A strict-correlation bound on the ground state of five electrons hopping on 9 sites of a diamond lattice

A finite lattice model has five spin-½ electrons, at most two per site. With coordinates in units of 1/√3, the sites are A (3,1,0), B (2,2,1), C (1,1,2), D (3,3,2), E (2,0,3), F (0,2,3), G (2,4,3), H (1,3,4), J (2,2,5). The Coulomb pair energy 120/r is rounded to w = 120, 73, 63, 52, 48, 42, 40 at squared distances r² = 1, 8/3, 11/3, 16/3, 19/3, 8, 9. A pair on one site has w = 180. A neutralizing background, −(5/9)Σ_j w_ij, gives the rounded site energies v = A −382, B −486, C −492, D −460, E −422, F −457, G −446, H −474, J −409. With n_i counting the particles on site i, the Hamiltonian is Ĥ = T + Σ v_i n_i + W, where W is the total repulsion and T hops with amplitude −t = −20 along the bonds AB, BC, BD, CE, CF, DG, FH, GH, HJ. E₀ is its lowest eigenvalue.

Bounds are rounded outwards (lower ones down, upper ones up). Gaps come from the printed numbers.

The pair energies are
    A   B   C   D   E   F   G   H   J
A 180 120  73  73  63  48  48  42  40
B     180 120 120  73  73  73  63  52
C         180  73 120 120  63  73  63
D             180  63  63 120  73  63
E                 180  73  52  63  73
F                     180  73 120  73
G                         180 120  73
H                             180 120
J                                 180

Upper bounds. Without hopping, the best configuration (list of occupied sites) is BEFGJ, with repulsion 73 + 73 + 73 + 52 + 73 + 52 + 73 + 73 + 73 + 73 = 688 and site energy −2220, so E₀ ≤ −1532. A trial vector from diagonalizing 3024 states of least |S_z| gives E₀ ≤ −1633.50, with ⟨n⟩ = A 0.45, B 0.69, C 0.61, D 0.63, E 0.45, F 0.45, G 0.37, H 0.88, J 0.45 (rounding makes them total 4.98). Gaps are relative to the 101.50 that hopping gains.

Lower bounds. For any potential u, Ĥ = (T + Σ (v_i + u_i) n_i) + (W − Σ u_i n_i). The first part describes free fermions, and is at least the sum of its lowest filled levels, which are rounded down here. The second is classical, and is at least its minimum over the 882 configurations.
1. Take u = 0. The filled levels sum to −2·520.66 − 2·495.66 − 489.42 = −2522.06. The classical minimum is 616, at AEFGJ. So E₀ ≥ −1906.06 (gap 269%).
2. Take u = −v, which leaves bare hopping. The filled levels sum to −2·44.92 − 2·30.52 − 24.10 = −174.98. The classical minimum is 688 − 2220 = −1532, at BEFGJ. So E₀ ≥ −1706.98 (gap 72%).
3. Take the mean field of the trial occupations, Σ_{j≠i} w_ij ⟨n_j⟩ + 90⟨n_i⟩, rounded and shifted: u = (0, 100, 104, 75, 36, 88, 78, 77, 35). The filled levels sum to −2·429.26 − 2·417.51 − 406.30 = −2099.84. The classical minimum is 688 − 337 = 351, at BEFGJ. So E₀ ≥ −1748.84 (gap 114%).
4. Maximize over u, which is Kohn–Sham theory with the strictly correlated functional, and round: u = (0, 126, 131, 86, 38, 81, 72, 105, 23). The filled levels sum to −2·415.80 − 2·403.19 − 397.96 = −2035.94. The classical minimum is 775 − 427 = 348, at ACDHH (tied with ACDHJ, BCEGH, BDEFH and BEFGJ). So E₀ ≥ −1687.94 (gap 54%).

Before u is rounded, mixtures of the free ground states and of the classical minima share one density, A 0.43, B 0.57, C 0.55, D 0.52, E 0.57, F 0.45, G 0.48, H 0.77, J 0.66 (uncertified). The determinant of the filled levels is itself a trial state, with energy at most −1590.3. The gap of 54.44 has two sources: the trial vector lies 19.53 above step 4's sum of levels and 34.91 above its classical minimum. Eight of the vector's likeliest configurations are
configuration | repulsion W | Σu | W − Σu above its minimum | probability
BDEFH | 784 | 436 | 0 | 0.044
ACDHJ | 693 | 345 | 0 | 0.041
BCDHJ | 820 | 471 | 1 | 0.038
ACDHH | 775 | 427 | 0 | 0.035
ACDFH | 758 | 403 | 7 | 0.030
ADEFH | 681 | 310 | 23 | 0.028
BCDHH | 911 | 553 | 10 | 0.026
BDEHH | 834 | 460 | 26 | 0.025

Changing the hopping, with u optimized anew and each gap relative to that hopping's gain:
t | E₀ ≥, with u = 0 | E₀ ≥, best u | E₀ ≤ | gap
2 | −1815.2 | −1543.91 | −1532.93 | 1181%
8 | −1831.3 | −1590.61 | −1550.74 | 213%
20 | −1906.1 | −1687.94 | −1633.50 | 54%
80 | −2402.5 | −2206.05 | −2138.07 | 11%
200 | −3442.3 | −3253.55 | −3181.78 | 4.4%